The vorticity at which a superconducting ring nucleates in a uniform field

The linearized Ginzburg–Landau operator H = (−i∇ − A)² acts on the continuum ring 1/2 < r < 1, with ψ = 0 at r = 1/2 and ∂ψ/∂r = −½ψ at r = 1. The field is B = 2, in the hole too, so A_φ = r. Which angular factor e^(imφ) has the lowest level E, and what is E?

Bounds are rounded outwards (lower ones down, upper ones up). Gaps come from the printed numbers.

The enclosed flux is Φ = r² quanta, and sector m has the potential (m − Φ)²/r². Since 0.25 ≤ Φ ≤ 1, any m < 0 or m > 1 has a higher potential everywhere than the nearer of those two, and can't be lowest. Put r = 1/2 + ½x and call the radial function f(x). For f > 0 obeying the boundary conditions, a sector's lowest level lies within the range of Hf/f (Barta). When its numerator and denominator are expanded in x^j(1 − x)^(n − j), with n the larger degree, Hf/f is a weighted mean of the ratios of their coefficients. Numerical solutions suggest separating the sectors at 10.

m = 1: Hf = [−(16 + 32x + 16x²)f″ − (16 + 16x)f′ + (9 − 12x − 2x² + 4x³ + x⁴)f]/(4 + 8x + 4x²), with f′(1) = −(1/4)f(1).
  f = x(44 − 22x + x² − 8x³ + 6x⁴ − x⁵), f′ = 44 − 44x + 3x² − 32x³ + 30x⁴ − 6x⁵,
  Hf/f = (1708 + 1978x + 1705x² − 1656x³ − 1240x⁴ + 493x⁵ − 31x⁶ + 18x⁷ + 2x⁸ − x⁹)/(176 + 264x + 4x² − 112x³ − 36x⁴ + 12x⁵ + 16x⁶ − 4x⁷).
The ratios are 1708/176 ≈ 9.70, 17350/1848 ≈ 9.39, 79017/8452 ≈ 9.35, 209135/22092 ≈ 9.47, 350605/36336 ≈ 9.65, 382796/38948 ≈ 9.83, 270336/27172 ≈ 9.95, 118320/11888 ≈ 9.95, 28912/2960 ≈ 9.77, 2976/320 ≈ 9.30, all below 10.

m = 0: Hf = [−(16 + 16x)f″ − 16f′ + (1 + 3x + 3x² + x³)f]/(4 + 4x).
  f = x(54 − 27x − 5x² + x³ + x⁴), f′ = 54 − 54x − 15x² + 4x³ + 5x⁴,
  Hf/f = (2262 + 663x − 500x² − 441x³ − 38x⁴ + x⁵ + 4x⁶ + x⁷)/(216 + 108x − 128x² − 16x³ + 8x⁴ + 4x⁵).
The ratios are 2262/216 ≈ 10.47, 16497/1620 ≈ 10.18, 50980/5056 ≈ 10.08, 86174/8524 ≈ 10.11, 85628/8384 ≈ 10.21, 49688/4808 ≈ 10.33, 15440/1488 ≈ 10.38, 1952/192 ≈ 10.17, all above 10.

So the ground state has m = 1. Polynomials fitted to flatten Hf/f about the numerical energies, checked exactly, for it and for m = 0, which lies about 0.548 higher:
degree | E ≥ | E ≤ | m = 0 level ≥ | ≤ | E's gap/splitting | seconds
3 | 8.9 | 11.2 | 8.8 | 12.2 | 4.2 | 0.008
4 | 9.0 | 11.3 | 10.02 | 10.76 | 4.2 | 0.01
6 | 9.63 | 9.76 | 10.226 | 10.258 | 0.24 | 0.02
8 | 9.6899 | 9.6962 | 10.2406 | 10.2419 | 0.011 | 0.02
11 | 9.692949 | 9.693007 | 10.2412293 | 10.2412381 | 1.1e-4 | 0.03
15 | 9.692977299 | 9.692977388 | 10.241233658 | 10.241233670 | 1.6e-7 | 0.04

The candidate sectors' lowest levels are about 10.241 (m = 0) and 9.693 (m = 1).

The lowest sector as B is scaled:
factor | m | lower | upper
0.3 | 0 | 9.5728 | 9.5729
0.55 | 0 | 9.7289 | 9.7290
0.85 | 1 | 9.7887 | 9.7888
1 | 1 | 9.6929 | 9.6930
1.1 | 1 | 9.6474 | 9.6475
So E is lower at factor 1 than at 0.85, although the field is stronger.